⁹⁶Pd in the f5/2–p3/2–p1/2–g9/2 shell model with a surface delta force

⁹⁶Pd is modelled as 18 protons outside an inert ⁷⁸Ni core, in the finite basis of the orbits 0f5/2, 1p3/2, 1p1/2 and 0g9/2 at ε = 0, 1.1, 2.5 and 4 MeV. They interact only through the surface delta force −4πA δ(Ω₁₂), with all radial integrals set to 1 and A = 0.3 MeV. Bound the ground-state energy E, the lowest of 701 levels.

Bounds are rounded outwards (lower ones down, upper ones up). Gaps come from the printed numbers.

Some diagonal elements of the interaction V, in MeV:
p3/2–p3/2, J = 0, 2: −0.60, −0.12
p3/2–p1/2, J = 1, 2: 0, −0.24
p3/2–g9/2, J = 3…6: −0.57, 0, −0.18, 0
p1/2–p1/2, J = 0: −0.30
p1/2–g9/2, J = 4, 5: 0, −0.27
g9/2–g9/2, J = 0, 2, 4, 6, 8: −1.50, −0.36, −0.19, −0.11, −0.06
Between J = 0 pairs in f5/2, p3/2, p1/2, g9/2, V ≈ [−0.90, −0.73, −0.52, −1.16; −0.73, −0.60, −0.42, −0.95; −0.52, −0.42, −0.30, −0.67; −1.16, −0.95, −0.67, −1.50].

Average over all determinants of (f5/2)⁶ (p3/2)⁴ (p1/2)² (g9/2)⁶. Pair counts times means of the unrounded V are 15·(−0.180) for f5/2–f5/2, 24·(−0.150) for f5/2–p3/2, 12·(−0.150) for f5/2–p1/2, 36·(−0.150) for f5/2–g9/2, 6·(−0.200) for p3/2–p3/2, 8·(−0.150) for p3/2–p1/2, 24·(−0.150) for p3/2–g9/2, 1·(−0.300) for p1/2–p1/2, 12·(−0.150) for p1/2–g9/2 and 15·(−0.167) for g9/2–g9/2. With Σε = 33.4, this centroid, which E can't exceed, is about 9.30.

H is the sum over 153 pairs of V + (ε₁ + ε₂)/17, whose lowest eigenvalues are at least −3.049 (J = 0⁺), −1.198 (J = 2⁺), −0.484 (J = 4⁺), −0.358 (J = 3⁻), −0.310 (J = 5⁻), −0.206 (J = 7⁻), 0.013 (J = 4⁺), 0.026 (J = 2⁺) and 0.064 (J = 1⁺). So E ≥ 153·(−3.049) ≥ −466.50. By Yang's bound one pair state holds at most 18·6/(2·22) = 27/11 pairs, so filling the multiplets gives E ≥ (27/11)·(−3.049) + (135/11)·(−1.198) + (243/11)·(−0.484) + (189/11)·(−0.358) + 27·(−0.310) + (405/11)·(−0.206) + (243/11)·0.013 + (135/11)·0.026 + (9/11)·0.064 ≥ −54.33.

Minimizing ⟨H⟩ over two-body density matrices that obey necessary conditions gives a lower bound. Coupled to good angular momentum, the matrix has 65 entries. D, Q and G require ⟨O†O⟩ ≥ 0 for O = aa, a†a† and a†a, and T1 and T2 require ⟨O†O + OO†⟩ ≥ 0 for a†a†a† and a†a†a, in blocks labelled by the rank and parity of O. Where a row's optimum clearly violates a block not yet imposed, one is named.
conditions | blocks, largest size | E ≥ | gap | violated eigenvalue | time
D | 13, 6 | −466.435 | 16848% | G(1⁺): −15 | 40 ms
DQ | 26, 6 | −4.614 | 396% | G(1⁺): −0.58 | 60 ms
DG | 29, 9 | 6.021 | 17% | Q(0⁺): −0.14 | 90 ms
DQG | 42, 9 | 6.457 | 1.3% | T2(3/2⁺): −0.056 | 0.1 s
+T1 | 63, 16 | 6.457 | 1.3% | T2(3/2⁺): −0.056 | 0.1 s
+T2 | 88, 50 | 6.481 | 0.43% | – | 0.8 s
From above, Hartree–Fock (0.2 s) gives 8.723, seniority 0 (9 states, 7 ms) gives 6.503 and diagonalization in the better parity sector (365 states, 90 ms) gives 6.493. So 6.481 ≤ E ≤ 6.493 MeV, with the lower bound from the +T2 row, whose own certificate isn't printed. Gaps to that upper bound are shares of 2.807 MeV, the trial state's gain below the centroid.

In the trial state, the DQG certificate's squares make up its gap of 0.036 MeV (Q 74%, G 26%). Of its 16 G blocks, these matter most. Listed, from unrounded values, are the lowest eigenvalue at the DQ optimum, the MeV lost if the block is dropped, its squares' value in the trial state, and the main transitions in its leading square.
block | eigenvalue | loss | value | transitions
(1⁺) | −0.58 | 0.098 | 0.001 | 40% p3/2→f5/2, 24% f5/2→p3/2, 22% f5/2→f5/2
(3⁺) | −0.58 | 0.034 | 0.002 | 36% f5/2→f5/2, 29% p1/2→f5/2, 15% p3/2→f5/2
(3⁻) | −0.31 | 0.016 | 0.001 | 63% g9/2→p3/2, 32% g9/2→f5/2
(2⁻) | −0.26 | 0.015 | <0.001 | 96% g9/2→f5/2
(5⁻) | −0.41 | 0.011 | 0.001 | 48% g9/2→f5/2, 30% g9/2→p1/2, 15% g9/2→p3/2
(4⁻) | −0.41 | 0.0085 | 0.001 | 49% g9/2→p1/2, 21% g9/2→p3/2, 21% g9/2→f5/2

The orbits' occupations (uncertified), and the number of pairs in the fullest J = 0 state, with I the total spin:
optimum | f5/2 | p3/2 | p1/2 | g9/2 | pairs | ⟨I²⟩
DQ | 5.59 | 3.63 | 1.70 | 7.08 | 6.52 | −155.1
DQG | 5.92 | 3.91 | 1.88 | 6.29 | 2.00 | 0.0
+T1 | 5.92 | 3.91 | 1.88 | 6.29 | 2.00 | 0.0
+T2 | 5.92 | 3.91 | 1.89 | 6.29 | 1.99 | 0.04
Hartree–Fock | 6.00 | 4.00 | 2.00 | 6.00 | 1.00 | 16.0
seniority 0 | 5.92 | 3.91 | 1.88 | 6.29 | 2.00 | 0
diagonalization | 5.92 | 3.91 | 1.88 | 6.29 | 2.00 | 0

Neighbouring nuclei, with the same H, have these two lower bounds and upper bound:
nucleus | DQG | +T2 | E ≤
⁹⁴Ru | 3.22 | 3.29 | 3.33
⁹⁵Rh | 4.83 | 4.87 | 5.92
⁹⁶Pd | 6.45 | 6.48 | 6.50
⁹⁷Ag | 8.10 | 8.10 | 9.11
⁹⁸Cd | 9.75 | 9.75 | 9.76
Removing a proton from ⁹⁶Pd changes E by −1.63 to −0.56 MeV. E(⁹⁵Rh) + E(⁹⁷Ag) − 2E(⁹⁶Pd) is between −0.03 and 2.07, which leaves its sign open.